Local energies for a lattice exciton on a graph of six sites and nine bonds

The bonds ⟨ij⟩ are 1–2, 1–3, 2–4, 3–4, 3–5, 3–6, 4–5, 4–6, 5–6. An electron hops with amplitude −t and a hole with −t′. They have energy U on the same site and V on bonded sites. Enclose the lowest eigenvalue E₀ for
  (a) t = 1; t′ = 2; U = −3; V = 0
  (b) t = 1 on 1–3, 2–4, 3–4 and 2 elsewhere; t′ = 4 on 1–3, 2–4 and 3 elsewhere; U = −6; V = −1

Bounds are rounded outwards (lower ones down, upper ones up). Percentages come from the rounded numbers as printed.

(a) Let ψ depend on the particles' sites, in the order named. No off-diagonal element is positive, so by Perron–Frobenius some ground state is nonnegative and has every symmetry. Up to the site permutations (5 6) and (1 2)(3 4), the amplitudes (with their weights) are ψ₁ on [1,1] (2), ψ₂ on [1,2] (2), ψ₃ on [1,3] (2), ψ₄ on [1,4] (2), ψ₅ on [1,5] (4), ψ₆ on [3,1] (2), ψ₇ on [3,2] (2), ψ₈ on [3,3] (2), ψ₉ on [3,4] (2), ψ₁₀ on [3,5] (4), ψ₁₁ on [5,1] (4), ψ₁₂ on [5,3] (4), ψ₁₃ on [5,5] (2), ψ₁₄ on [5,6] (2). The weight w counts the configurations that share an amplitude. H is symmetric for the squared norm Σ wψ², and ⟨H⟩ = Σ wψ(Hψ)/Σ wψ². On the amplitudes, H acts as
  (Hψ)₁ = −3ψ₁ − 3ψ₂ − 2ψ₃ − ψ₆
  (Hψ)₂ = −3ψ₁ − 2ψ₄ − ψ₇
  (Hψ)₃ = −2ψ₁ − 3ψ₄ − 4ψ₅ − ψ₈
  (Hψ)₄ = −2ψ₂ − 3ψ₃ − 4ψ₅ − ψ₉
  (Hψ)₅ = −2ψ₃ − 2ψ₄ − 3ψ₅ − ψ₁₀
  (Hψ)₆ = −ψ₁ − 3ψ₇ − 2ψ₈ − 2ψ₁₁
  (Hψ)₇ = −ψ₂ − 3ψ₆ − 2ψ₉ − 2ψ₁₁
  (Hψ)₈ = −ψ₃ − 2ψ₆ − 3ψ₈ − 3ψ₉ − 4ψ₁₀ − 2ψ₁₂
  (Hψ)₉ = −ψ₄ − 2ψ₇ − 3ψ₈ − 4ψ₁₀ − 2ψ₁₂
  (Hψ)₁₀ = −ψ₅ − 2ψ₈ − 2ψ₉ − 3ψ₁₀ − ψ₁₃ − ψ₁₄
  (Hψ)₁₁ = −ψ₆ − ψ₇ − 3ψ₁₁ − 2ψ₁₂
  (Hψ)₁₂ = −ψ₈ − ψ₉ − 2ψ₁₁ − 3ψ₁₂ − 2ψ₁₃ − 2ψ₁₄
  (Hψ)₁₃ = −2ψ₁₀ − 4ψ₁₂ − 3ψ₁₃ − 3ψ₁₄
  (Hψ)₁₄ = −2ψ₁₀ − 4ψ₁₂ − 3ψ₁₃
The row sums are −9, −6, −10, −10, −8, −8, −8, −15, −12, −10, −7, −11, −12, −9, so E₀ ≥ −15 (Gershgorin).

For any positive ψ, the lowest level is a weighted average of the entry-by-entry ratios Hψ/ψ, as the overlap of ψ with that nonnegative ground state shows. So the least ratio is a lower bound (Barta), while ⟨H⟩ is an upper bound. ψ = (2, 2, 3, 3, 2, 3, 3, 6, 5, 4, 2, 4, 5, 4) gives Hψ = (−21, −15, −27, −26, −22, −27, −25, −66, −51, −45, −20, −45, −51, −39), with ratios of about −10.5, −7.5, −9, −8.67, −11, −9, −8.33, −11, −10.2, −11.25, −10, −11.25, −10.2, −9.75. The least gives E₀ ≥ −45/4 = −11.25, and ⟨H⟩ = (−84 − 60 − 162 − 156 − 176 − 162 − 150 − 792 − 510 − 720 − 160 − 720 − 510 − 312)/(8 + 8 + 18 + 18 + 16 + 18 + 18 + 72 + 50 + 64 + 16 + 64 + 50 + 32) = −2337/226 ≤ −10.3407.

ψ = (4, 3, 6, 6, 5, 7, 6, 18, 14, 13, 5, 12, 14, 11) gives Hψ = (−40, −30, −64, −58, −52, −68, −62, −192, −148, −133, −52, −128, −149, −116), with ratios of about −10, −10, −10.67, −9.67, −10.4, −9.71, −10.33, −10.67, −10.57, −10.23, −10.4, −10.67, −10.64, −10.55. The least gives E₀ ≥ −32/3 ≥ −10.6667, and ⟨H⟩ = (−320 − 180 − 768 − 696 − 1040 − 952 − 744 − 6912 − 4144 − 6916 − 1040 − 6144 − 4172 − 2552)/(32 + 18 + 72 + 72 + 100 + 98 + 72 + 648 + 392 + 676 + 100 + 576 + 392 + 242) = −3658/349 ≤ −10.4813.

Hence −10.6667 ≤ E₀ ≤ −10.4813, a gap of 2.5% of the trial energy's depth below the best unsymmetrized configuration (at −3). Numerically (uncertified) E₀ ≈ −10.4912, so the lower bound has 95% of the slack.

(b) Now
  (Hψ)₁ = −6ψ₁ − 5ψ₂ − 4ψ₃ − ψ₆
  (Hψ)₂ = −5ψ₁ − ψ₂ − 4ψ₄ − ψ₇
  (Hψ)₃ = −4ψ₁ − ψ₃ − 5ψ₄ − 6ψ₅ − ψ₈
  (Hψ)₄ = −4ψ₂ − 5ψ₃ − 6ψ₅ − ψ₉
  (Hψ)₅ = −3ψ₃ − 3ψ₄ − 5ψ₅ − ψ₁₀
  (Hψ)₆ = −ψ₁ − ψ₆ − 4ψ₇ − 4ψ₈ − 4ψ₁₁
  (Hψ)₇ = −ψ₂ − 4ψ₆ − 4ψ₉ − 4ψ₁₁
  (Hψ)₈ = −ψ₃ − 4ψ₆ − 6ψ₈ − 4ψ₉ − 6ψ₁₀ − 4ψ₁₂
  (Hψ)₉ = −ψ₄ − 4ψ₇ − 4ψ₈ − ψ₉ − 6ψ₁₀ − 4ψ₁₂
  (Hψ)₁₀ = −ψ₅ − 3ψ₈ − 3ψ₉ − 5ψ₁₀ − 2ψ₁₃ − 2ψ₁₄
  (Hψ)₁₁ = −2ψ₆ − 2ψ₇ − 5ψ₁₁ − 4ψ₁₂
  (Hψ)₁₂ = −2ψ₈ − 2ψ₉ − 4ψ₁₁ − 6ψ₁₂ − 3ψ₁₃ − 3ψ₁₄
  (Hψ)₁₃ = −4ψ₁₀ − 6ψ₁₂ − 6ψ₁₃ − 5ψ₁₄
  (Hψ)₁₄ = −4ψ₁₀ − 6ψ₁₂ − 5ψ₁₃ − ψ₁₄
The row sums are −16, −11, −17, −16, −12, −14, −13, −25, −20, −16, −13, −20, −21, −16, so E₀ ≥ −25.

ψ = (2, 2, 2, 2, 2, 3, 3, 6, 5, 4, 3, 5, 5, 4) gives Hψ = (−33, −23, −38, −35, −26, −53, −46, −114, −87, −73, −47, −91, −96, −75), with ratios of about −16.5, −11.5, −19, −17.5, −13, −17.67, −15.33, −19, −17.4, −18.25, −15.67, −18.2, −19.2, −18.75. The least gives E₀ ≥ −96/5 = −19.2, and ⟨H⟩ = (−132 − 92 − 152 − 140 − 208 − 318 − 276 − 1368 − 870 − 1168 − 564 − 1820 − 960 − 600)/(8 + 8 + 8 + 8 + 16 + 18 + 18 + 72 + 50 + 64 + 36 + 100 + 50 + 32) = −2167/122 ≤ −17.7622.

ψ = (4, 3, 5, 4, 3, 9, 8, 20, 15, 13, 8, 16, 18, 14) gives Hψ = (−68, −47, −79, −70, −55, −157, −131, −363, −273, −237, −138, −294, −326, −252), with ratios of about −17, −15.67, −15.8, −17.5, −18.33, −17.44, −16.375, −18.15, −18.2, −18.23, −17.25, −18.375, −18.11, −18. The least gives E₀ ≥ −147/8 = −18.375, and ⟨H⟩ = (−544 − 282 − 790 − 560 − 660 − 2826 − 2096 − 14520 − 8190 − 12324 − 4416 − 18816 − 11736 − 7056)/(32 + 18 + 50 + 32 + 36 + 162 + 128 + 800 + 450 + 676 + 256 + 1024 + 648 + 392) = −1767/98 ≤ −18.0306.

Hence −18.375 ≤ E₀ ≤ −18.0306, a gap of 2.9% of the trial energy's depth below the best unsymmetrized configuration (at −6). Numerically E₀ ≈ −18.0580, so the lower bound has 92% of the slack.